Spin conditions in density-matrix bounds: the 2-cyanoallyl radical (C₄H₄N), (5e, 5o)

The model geometry is planar C2v, with these bond lengths in Å: C1–C2, C2–C4 1.38; C2–C3 1.43; C3–N 1.14; C1–H1, C4–H3 1.08; C1–H2, C4–H4 1.07. Angles: C2–C3–N 180°, C4–C2–C1 125°, H1–C1–C2 120°, H2–C1–C2 121°. Dihedral: C4–C2–C1–H1 0°. H is the Coulomb Hamiltonian of 5 electrons in the 5 natural orbitals of a ²A₂ CASSCF/def2-SVP solution, with 15 inner orbitals (10 a₁, 5 b₂) kept full. This finite model is defined by its integrals in double precision, and its lower bounds say nothing about the continuum.

Orbitals (C2v labels; main atomic weights):
1 (b₁): π(C2–C3, C3–N); C3 2p 46%, N 2p 40%
2 (b₁): π(C1–C2, C2–C4); C1/C4 2p 44%, C2 2p 41%
3 (a₂): nonbonding π; C1/C4 2p 99%
4 (b₁): π*(C1–C2, C2–C4); C1/C4 2p 47%, C2 2p 31%
5 (b₁): π*(C2–C3, C3–N); C3 2p 44%, N 2p 32%

The determinant Φ with occupations |22100⟩ and unpaired spins up lies at −208.0149 hartree. E is H's lowest doublet eigenvalue, in millihartree (mEh) from there, and −E will be called the correlation energy. How much does each way of imposing the spin tighten the lower bound, and can the bounds order the doublet and the quartet of this H?

Energy bounds are rounded outwards (lower ones down, upper ones up). The gaps and percentages that follow come from the printed numbers, and are rounded up where marked ≤.

⟨H⟩ is linear in the one- and two-electron density matrices (the moments), so its minimum under conditions that every state obeys is a lower bound, here certified in interval arithmetic. The minimizing moments are called the optimum. With annihilators a, occupations n = a†a and their total N, ⟨B†B⟩ ≥ 0 for any linear combination B of monomials aa (D), a†a† (Q) or a†a (G). For aaa (T1) or a†aa (T2), the three-electron terms cancel in ⟨B†B + BB†⟩ ≥ 0. T2′ is ⟨B†B + CC†⟩ ≥ 0, where C is of type a†aa and B adds single annihilators to it.

Full CI (35 ²A₂ functions) gives a state Ψ with the leading weights |22100⟩ 0.892, |21110⟩ 0.052, |20120⟩ 0.016, |11111⟩ 0.0097, |02102⟩ 0.0085, |02111⟩ 0.0058 and occupations 1.947, 1.893, 1.000, 0.112, 0.048. Ψ proves E ≤ −69.845 and is numerically exact, so a lower bound's gap to that is its own slack. The lowest quartet (⁴A₂, led by |21110⟩ 0.895, |12101⟩ 0.057) is at most 132.122 and the lowest sextet (⁶A₂, led by |11111⟩ 1.00) is at most 499.6.

With only ⟨X(N − 5)⟩ = 0, for X = 1 or a†a, every spin is admitted. ⟨X(S_z − 1/2)⟩ = 0 admits every S ≥ 1/2. ⟨S²⟩ = 3/4 can also be put on spin-averaged moments. One can also fix ⟨S²⟩ together with any S_z of the doublet. In the top component, S_z = 1/2, which is Ψ's and has 3 ↑ and 2 ↓ electrons, ⟨S₋S₊⟩ = 3/4 − 1/2×3/2 = 0, so ⟨XS₊⟩ = 0 as well.

Lower bounds on E, with gaps over the correlation energy:
imposed | moments | DQG | DQG+T1 | DQG+T1+T2′ | seconds | ⟨S²⟩ at DQG
no spin | 118 | −77.00 (10%) | −70.547 (1.0%) | −69.881 (0.052%) | 0.03/0.04/0.1 | 0.59
S², averaged | 118 | −75.11 (7.5%) | −70.396 (0.79%) | −69.880 (0.050%) | 0.03/0.04/0.1 | 0.75
S_z = 1/2 alone | 273 | −71.369 (2.2%) | −69.899 (0.077%) | −69.847 (≤ 0.0029%) | 0.07/0.1/0.8 | 0.75
S², S_z = 1/2, S₊ | 273 | −71.325 (2.1%) | −69.897 (0.074%) | −69.846 (≤ 0.0015%) | 0.09/0.2/0.8 | 0.75

The top component closes 72% of the averaged DQG gap.

Even in the top component, the DQG optimum violates T1, for example on orbitals 2 [π(C1–C2, C2–C4)], 4 [π*(C1–C2, C2–C4)] and 5 [π*(C2–C3, C3–N)]. Take B₁ = a₅↑a₄↓a₂↑ and B₂ = a₅↑a₄↑a₂↓ (braces are anticommutators).
rounded mean of | Ψ | DQG
{B₁†, B₁} = n₂↑n₄↓n₅↑ + (1−n₂↑)(1−n₄↓)(1−n₅↑) = 1 − n₂↑ − n₄↓ − n₅↑ + n₂↑n₄↓ + n₂↑n₅↑ + n₄↓n₅↑ | 0.0150 | 0.0118
{B₂†, B₂} = n₂↓n₄↑n₅↑ + (1−n₂↓)(1−n₄↑)(1−n₅↑) | 0.0101 | 0.0087
{B₁†, B₂} = [n₅↑ + (1−n₅↑)]a†₂↑a†₄↓a₄↑a₂↓ = a†₂↑a†₄↓a₄↑a₂↓ | 0.0102 | 0.0119
In the last column the cross term's size exceeds the Cauchy–Schwarz limit √(0.0118×0.0087) = 0.0101. For B = B₁ − B₂, ⟨B†B + BB†⟩ = 0.0118 + 0.0087 − 2×0.0119 = −0.0033, against 0.0047 in Ψ. Alone, this 2×2 block gives E ≥ −71.293, closing 2.2% of the gap.

There too, the DQG optimum violates T2, for example on orbitals 3 [nonbonding π] and 5 [π*(C2–C3, C3–N)]. For B = a†₅↑a₃↓a₃↑, {B†, B} = n₃↑n₃↓(1−n₅↑) + (1−n₃↑)(1−n₃↓)n₅↑ = n₅↑ + n₃↑n₃↓ − n₃↑n₅↑ − n₃↓n₅↑ has the rounded mean 0.000 in Ψ, but −0.002 in that optimum. Alone, this inequality gives E ≥ −71.301, closing 1.6% of the gap.

With averaged moments, the DQG optimum violates T1, for example on orbitals 1 [π(C2–C3, C3–N)], 3 [nonbonding π] and 5 [π*(C2–C3, C3–N)]. Take B₁ = a₅↑a₃↑a₁↓ and B₂ = a₅↑a₃↓a₁↑.
rounded mean of | averaged Ψ | DQG
{B₁†, B₁} = n₁↓n₃↑n₅↑ + (1−n₁↓)(1−n₃↑)(1−n₅↑) = 1 − n₁↓ − n₃↑ − n₅↑ + n₁↓n₃↑ + n₁↓n₅↑ + n₃↑n₅↑ | 0.007 | 0.004
{B₂†, B₂} = n₁↑n₃↓n₅↑ + (1−n₁↑)(1−n₃↓)(1−n₅↑) | 0.011 | 0.000
{B₁†, B₂} = [n₅↑ + (1−n₅↑)]a†₁↓a†₃↑a₃↓a₁↑ = a†₁↓a†₃↑a₃↓a₁↑ | −0.002 | 0.008
In the last column B₂ has a mean square of about zero, which by Cauchy–Schwarz leaves no room for such a cross term. For B = B₁ − B₂, ⟨B†B + BB†⟩ = 0.004 + 0.000 − 2×0.008 = −0.012, against 0.022 in the averaged Ψ.

The quartet is bounded with averaged moments and ⟨S²⟩ = 15/4. With the top component's bounds and the two trial energies, that encloses its height above the doublet.
conditions | quartet ≥ | at least | at most
DQG | 120.25 | 120.25 − (−69.845) = 190.095 | 132.122 − (−71.325) = 203.447
DQG+T1 | 130.963 | 130.963 − (−69.845) = 200.808 | 132.122 − (−69.897) = 202.019
DQG+T1+T2′ | 131.338 | 131.338 − (−69.845) = 201.183 | 132.122 − (−69.846) = 201.968
DQG proves that the doublet is the lower of the two in these orbitals, and the last rung pins the splitting to a width of 0.785, or 0.39% of the trial energies' difference.